Weighted cluster bounds for the Hubbard model on a branched chain with four sites per cell at n = 1

Spin-½ electrons move on an infinite one-dimensional lattice with sites A, B, C and D in each cell. Each cell's bonds, with the far end's cell offset in brackets, are of three types:
  α: A–B, A–D
  β: A–C
  γ: C–C(1)
Coordination numbers are 3 for A and C, and 1 for B and D.

  H = −Σ_bonds t T_ij + Σ_sites (U/2) q_i²,

with T_ij = Σ_σ (c†_iσ c_jσ + h.c.) and q_i = n_i − 1. Here t = 1 and U = 4. There is n = 1 electron per site, and e is the ground-state energy per site. How well do clusters of 2 to 8 sites, and stars, bound e from below?

Bounds are rounded outwards (lower ones down, upper ones up), and levels are rounded down unless marked “about”. Unless stated otherwise, gaps and percentages come from the printed numbers.

Single bonds. Sharing each site's terms equally among its bonds writes H as a sum of two-site operators h.
  α, 2 per cell (1 = A, 2 = B): h = −T_12 + (2/3) q_1² + 2 q_2². With N = 0 to 4 electrons the lowest levels are 8/3, 4/3 − (1/3)√13 ≥ 0.1314, 4/3 − (2/3)√13 ≥ −1.0704, 4/3 − (1/3)√13 ≥ 0.1314 and 8/3.
  β, 1 per cell (1 = A, 2 = C): h = −T_12 + (2/3)(q_1² + q_2²). The levels are 4/3, −1/3, 2/3 − (2/3)√10 ≥ −1.4416, −1/3 and 4/3.
  γ, 1 per cell (1 = C, 2 = C): the same h as β.
The minima add, so e ≥ [2 × (−1.0704) − 1.4416 − 1.4416]/4 = −1.2560.

Stars. Give each site its own terms and half of each of its bonds. Its neighbours then enter through a single orbital 2, with hopping ½√(Σt²).
  A: Σt² = 3 × 1², so h = −√0.75 T_12 + 2 q_1², with lowest levels 2, 1 − 0.5√7 ≥ −0.3229, −1, 1 − 0.5√7 ≥ −0.3229 and 2 for N = 0 to 4.
  B and D: Σt² = 1², so h = −0.5 T_12 + 2 q_1², with lowest levels 2, 1 − 0.5√5 ≥ −0.1181, 1 − √2 ≥ −0.4143, 1 − 0.5√5 ≥ −0.1181 and 2 for N = 0 to 4.
  C: Σt² = 3 × 1², so h = −√0.75 T_12 + 2 q_1², with lowest levels 2, 1 − 0.5√7 ≥ −0.3229, −1, 1 − 0.5√7 ≥ −0.3229 and 2 for N = 0 to 4.
So e ≥ [−1.0000 + 2 × (−0.4143) − 1.0000]/4 ≥ −0.7072.

Upper bounds come from trial states. Uncorrelated sites, filled at random so as to minimize just the on-site terms, have energy 0. A Hartree–Fock state in a doubled cell (local spins up to 0.44, hardly any net spin) gives e ≤ −0.4554. Matrix-product states of bond dimension 16, 40 and 100 give e ≤ −0.5225, −0.5281 and −0.5291. A gap is the distance from a lower bound to −0.5291, relative to the energy 0.5291 gained over the uncorrelated sites.

Anderson's clusters. Averaging a ground state over the lattice's symmetries keeps its energy and gives equivalent terms equal means. The equivalent sites are B ~ D. So if a cluster operator h has the same total coefficient, for each type of term, as one cell of H, then 4e = ⟨h⟩, which is at least the lowest level λ of h over all sectors of particle number and Sᶻ. Particle–hole symmetry makes a chemical potential unnecessary. A cluster's means refer to the lowest state of h, or to a mixture if there are several. Several clusters (I, II, …) may share h, and then their λ add. In equal sharing, each of them counts once for every symmetric copy that it has per cell. The table gives the lower bound on e when each total is shared equally, and when the shares are optimized. Sites are named by position, so B1 is site B of cell 1.
row | sites | shape | bonds | largest sector | equal weights | optimized | gap | seconds
(a) | A0 B0 C0; A0 C0 C1 | path; path | 1α 1β; 1β 1γ | 9 | −0.9694 | −0.8739 | 65% | 0.1
(b) | A0 B0 C0 C1 | path | 1α 1β 1γ | 36 | −0.8736 | −0.8701 | 64% | <0.1
(c) | A0 B0 C0 D0 C1 | tree | 2α 1β 1γ | 100 | −0.6986 | −0.6939 | 31% | <0.1
(d) | A0 B0 C0 D0 A1 C1 | tree | 2α 2β 1γ | 400 | −0.7295 | −0.6759 | 28% | 0.2
(e) | C0 A1 B1 C1 D1 C2 | tree | 2α 1β 2γ | 400 | −0.6143 | −0.5738 | 8.4% | 0.2
(f) | A0 B0 C0 D0 A1 B1 C1 | tree | 3α 2β 1γ | 1225 | −0.7372 | −0.6759 | 28% | 0.8
(g) | A0 C0 A1 B1 C1 D1 C2 | tree | 2α 2β 2γ | 1225 | −0.6902 | −0.5735 | 8.4% | 0.6
(h) | A0 B0 C0 D0 A1 B1 C1 D1 | tree | 4α 2β 1γ | 4900 | −0.6753 | −0.6753 | 28% | 1
(i) | C0 A1 B1 C1 D1 A2 C2 C3 | tree | 2α 2β 3γ | 4900 | −0.6615 | −0.5634 | 6.5% | 8
With equal weights (d), (f), (g), (h) and (i) each lose to some smaller cluster. Optimized, (e) with 6 sites beats every equal-weight row.

Number the sites as listed, from 1. Row (a) has bonds α 12, β 13 in I and β 12, γ 23 in II. Its optimized weights round to
  h on I = −2 T_12 − 0.66 T_13 + 2.01 q_1² + 4 q_2² − 0.03 q_3².
  h on II = −0.34 T_12 − T_23 − 0.01 q_1² + 1.4 q_2² + 0.63 q_3².
With 0, 1, 2, … electrons the lowest levels are about 5.98, 0.72, −2.177, −2.174, −2.177, 0.72, 5.98 on I; 2.02, −0.10, −1.323, −1.320, −1.323, −0.10, 2.02 on II. The proved minima give e ≥ [−2.1771 − 1.3233]/4 = −0.8751. A separate certificate, not shown, has less rounded coefficients, and its own minima over all particle numbers give −0.8739.

Row (c) has bonds α 12 14, β 13, γ 35. Its optimized weights round to
  h = −2(T_12 + T_14)/2 − T_13 − T_35 + 2 q_1² + 4(q_2² + q_4²)/2 + 2.01 q_3² − 0.01 q_5².
The levels are about 8.00, 4.22, 1.16, −0.76, −2.12, −2.775, −2.12, −0.76, 1.16, 4.22, 8.00. The proved minimum gives e ≥ −2.7755/4 ≥ −0.6939.

Row (d) has bonds α 12 14, β 13 56, γ 36. Its optimized weights round to
  h = −2(T_12 + T_14)/2 − 0.74 T_13 − 0.26 T_56 − T_36 + 2.01 q_1² − 0.01 q_5² + 4(q_2² + q_4²)/2 + 1.16 q_3² + 0.84 q_6².
The levels are about 8.00, 4.44, 1.65, −0.25, −1.62, −2.704, −2.703, −2.704, −1.62, −0.25, 1.65, 4.44, 8.00. The proved minimum gives e ≥ −2.7040/4 = −0.6760. A separate certificate with less rounded coefficients gives −0.6759.

Row (g) has bonds α 34 36, β 12 35, γ 25 57. In its certificate, h is the sum over rows of the coefficient times the average of the operators.
operators | equal share | mean at equal shares (uncertified) | optimized coefficient, rounded
T_ij on β bonds, total −1:
  T_12 | 1/2 | 1.40 | −0.01
  T_35 | 1/2 | 0.45 | −0.99
T_ij on γ bonds, total −1:
  T_25 | 1/2 | 0.78 | −0.51
  T_57 | 1/2 | 1.47 | −0.49
q_i² on A, total 2:
  q_1² | 1/2 | 0.18 | 0
  q_3² | 1/2 | 0.28 | 2
q_i² on C, total 2:
  q_2² | 1/3 | 0.24 | 0.07
  q_5² | 1/3 | 0.29 | 1.9
  q_7² | 1/3 | 0.22 | 0.03
The terms that leave no choice add −2(T_34 + T_36)/2 + 4(q_4² + q_6²)/2.
The levels are about 8.00, 4.27, 1.29, −0.50, −1.81, −2.259, −2.294, −2.294, −2.294, −2.259, −1.81, −0.50, 1.29, 4.27, 8.00. The proved minimum gives e ≥ −2.2944/4 = −0.5736. A separate certificate with less rounded coefficients gives −0.5735. Equal weights let ⟨T_12⟩ exceed ⟨T_35⟩ by 0.95, and the optimum brings both to about 0.71. Site 1 ends up nearly unused.

Reweighting (g) gains 0.1167, or 72% of its gap at equal weights. By the unrounded bounds of separate runs, reweighting only T_ij gives 31% of that gain and only q_i² gives 10%.

The gap 0.0444 of (g) splits among the terms of H by the difference of their uncertified means:
term | coefficient per site | mean in the bound | in the best trial state | part of the gap
T_ij on α bonds | −0.5 | 0.984 | 0.983 | 0.001
T_ij on β bonds | −0.25 | 0.710 | 0.681 | 0.007
T_ij on γ bonds | −0.25 | 1.100 | 0.889 | 0.053
q_i² on A | 0.5 | 0.249 | 0.242 | −0.004
q_i² on B and D | 1 | 0.117 | 0.113 | −0.004
q_i² on C | 0.5 | 0.260 | 0.242 | −0.009

Result: −0.5634 ≤ e ≤ −0.5291, a gap of 6.5%. The lower bound comes from row (i), by a separate certificate that is not shown. The best mean-field energy found, −0.4554, is too high by 0.0737 to 0.1080.